²⁰¹Pb in the i13/2–p3/2–f5/2–p1/2 shell model with a Gaussian force

²⁰¹Pb is modelled as 19 neutrons outside an inert ¹⁸²Pb core, in the finite basis of the orbits 0i13/2, 2p3/2, 1f5/2 and 2p1/2 at ε = 0, 0.7, 1 and 1.6 MeV. They interact only through the force v exp(−r₁₂²/(0.6 b)²), for oscillator orbitals of length b, with v = −60 MeV in spin singlets and 0 MeV in triplets. Bound the ground-state energy E, the lowest of 35,515 levels.

Bounds are rounded outwards (lower ones down, upper ones up). Gaps come from the printed numbers, and each set of other percentages is rounded to sum to 100%, counting any unlisted rest.

Some diagonal elements of the interaction V, in MeV:
p3/2–p3/2, J = 0, 2: −0.88, −0.25
p3/2–f5/2, J = 1…4: 0, −0.09, −0.02, −0.32
p3/2–p1/2, J = 1, 2: 0, −0.49
f5/2–f5/2, J = 0, 2, 4: −0.76, −0.22, −0.10
f5/2–p1/2, J = 2, 3: −0.30, −0.02
p1/2–p1/2, J = 0: −0.44
Between J = 0 pairs in i13/2, p3/2, f5/2, p1/2, V ≈ [−1.25, −0.33, −0.52, −0.24; −0.33, −0.88, −0.37, −0.62; −0.52, −0.37, −0.76, −0.26; −0.24, −0.62, −0.26, −0.44].

Average over all determinants of (i13/2)¹⁴ (p3/2)⁴ (f5/2)¹. Pair counts times means of the unrounded V are 91·(−0.1392) for i13/2–i13/2, 56·(−0.0841) for i13/2–p3/2, 14·(−0.1105) for i13/2–f5/2, 6·(−0.3514) for p3/2–p3/2 and 4·(−0.1469) for p3/2–f5/2. With Σε = 3.8, this centroid gives E ≤ −17.81.

H is the sum over 171 pairs of V + (ε₁ + ε₂)/18, whose lowest eigenvalues are at least −1.988 (J = 0⁺), −0.873 (J = 2⁺), −0.819 (J = 0⁺), −0.392 (J = 2⁺) and −0.371 (J = 4⁺). So E ≥ 171·(−1.988) ≥ −339.95. By Sasaki's bound one pair state holds at most (19 − 1)/2 = 9 pairs, so filling the multiplets gives E ≥ 9·(−1.988) + 45·(−0.873) + 9·(−0.819) + 45·(−0.392) + 63·(−0.371) ≥ −105.57.

Minimizing ⟨H⟩ over two-body density matrices that obey necessary conditions gives a lower bound. Coupled to good angular momentum, the matrix has 67 entries. D, Q and G require ⟨O†O⟩ ≥ 0 for O = aa, a†a† and a†a, and T1 and T2 require ⟨O†O + OO†⟩ ≥ 0 for a†a†a† and a†a†a, in blocks labelled by the rank and parity of O. Where a row's optimum clearly violates a block not yet imposed, one is named.
conditions | blocks, largest size | E ≥ | gap | violated eigenvalue | time
D | 15, 6 | −339.91 | 25668% | G(1⁺): −20 | 30 ms
DQ | 30, 6 | −54.18 | 2810% | G(1⁺): −2.6 | 70 ms
DG | 35, 9 | −20.21 | 92% | Q(0⁺): −0.61 | 0.1 s
DQG | 50, 9 | −19.98 | 74% | T2(3/2⁻): −0.23 | 0.1 s
+T1 | 80, 16 | −19.97 | 73% | T2(3/2⁻): −0.16 | 0.2 s
+T2 | 115, 50 | −19.84 | 62% | – | 2 s
From above, Hartree–Fock (0.2 s) gives −17.86 and diagonalization in the better parity sector (17,855 states, 4 s) gives −19.06. So −19.84 ≤ E ≤ −19.06 MeV, with the lower bound from the +T2 row, whose own certificate isn't printed. Gaps to that upper bound are shares of 1.25 MeV, the trial state's gain below the centroid.

In the trial state, the DQG certificate's squares make up its gap of 0.92 MeV (G 95%, Q 5%). Of its 20 G blocks, these matter most. Listed, from unrounded values, are the lowest eigenvalue at the DQ optimum, the MeV lost if the block is dropped, its squares' value in the trial state, and the main transitions in its leading square.
block | eigenvalue | loss | value | transitions
(1⁺) | −2.63 | 3.8 | 0.32 | 52% i13/2→i13/2, 22% p3/2→p3/2, 8% p1/2→p3/2
(3⁺) | −2.11 | 0.57 | 0.20 | 76% i13/2→i13/2, 9% p3/2→p3/2, 6% p1/2→f5/2
(4⁻) | −1.14 | 0.071 | 0.08 | 92% f5/2→i13/2, 8% i13/2→f5/2
(2⁺) | −2.36 | 0.061 | 0.15 | 46% p1/2→p3/2, 15% f5/2→p3/2, 12% p3/2→p1/2
(5⁻) | −1.33 | 0.046 | 0.03 | 49% p3/2→i13/2, 38% f5/2→i13/2, 10% i13/2→p3/2
(7⁻) | −1.47 | 0.027 | 0.04 | 45% p1/2→i13/2, 33% f5/2→i13/2, 11% p3/2→i13/2
(9⁺) | −0.87 | 0.023 | 0.001 | 100% i13/2→i13/2
(6⁻) | −1.47 | 0.018 | 0.03 | 43% p1/2→i13/2, 32% f5/2→i13/2, 15% p3/2→i13/2

The orbits' occupations (uncertified), and the number of pairs in the fullest J = 0 state, with I the total spin:
optimum | i13/2 | p3/2 | f5/2 | p1/2 | pairs | ⟨I²⟩
DQ | 11.57 | 2.31 | 4.17 | 0.95 | 21.36 | −707.4
DQG | 12.81 | 2.69 | 2.91 | 0.59 | 2.50 | 0.006
+T1 | 12.77 | 2.74 | 2.90 | 0.59 | 2.45 | 0.0
+T2 | 12.88 | 2.77 | 2.83 | 0.52 | 2.56 | 0.1
Hartree–Fock | 14.00 | 3.87 | 1.03 | 0.10 | 1.00 | 9.6
diagonalization | 13.11 | 2.77 | 2.69 | 0.44 | 2.05 | 8.8
The +T2 optimum is still no state, as an odd number of nucleons has ⟨I²⟩ ≥ 3/4.

With ⟨H⟩ ≤ −19.06 added, the last rung proves that the lowest state has, on average, 10.58 to 14.00 nucleons in i13/2, 0.86 to 3.98 in p3/2, 0.77 to 4.88 in f5/2 and 0.00 to 1.75 in p1/2.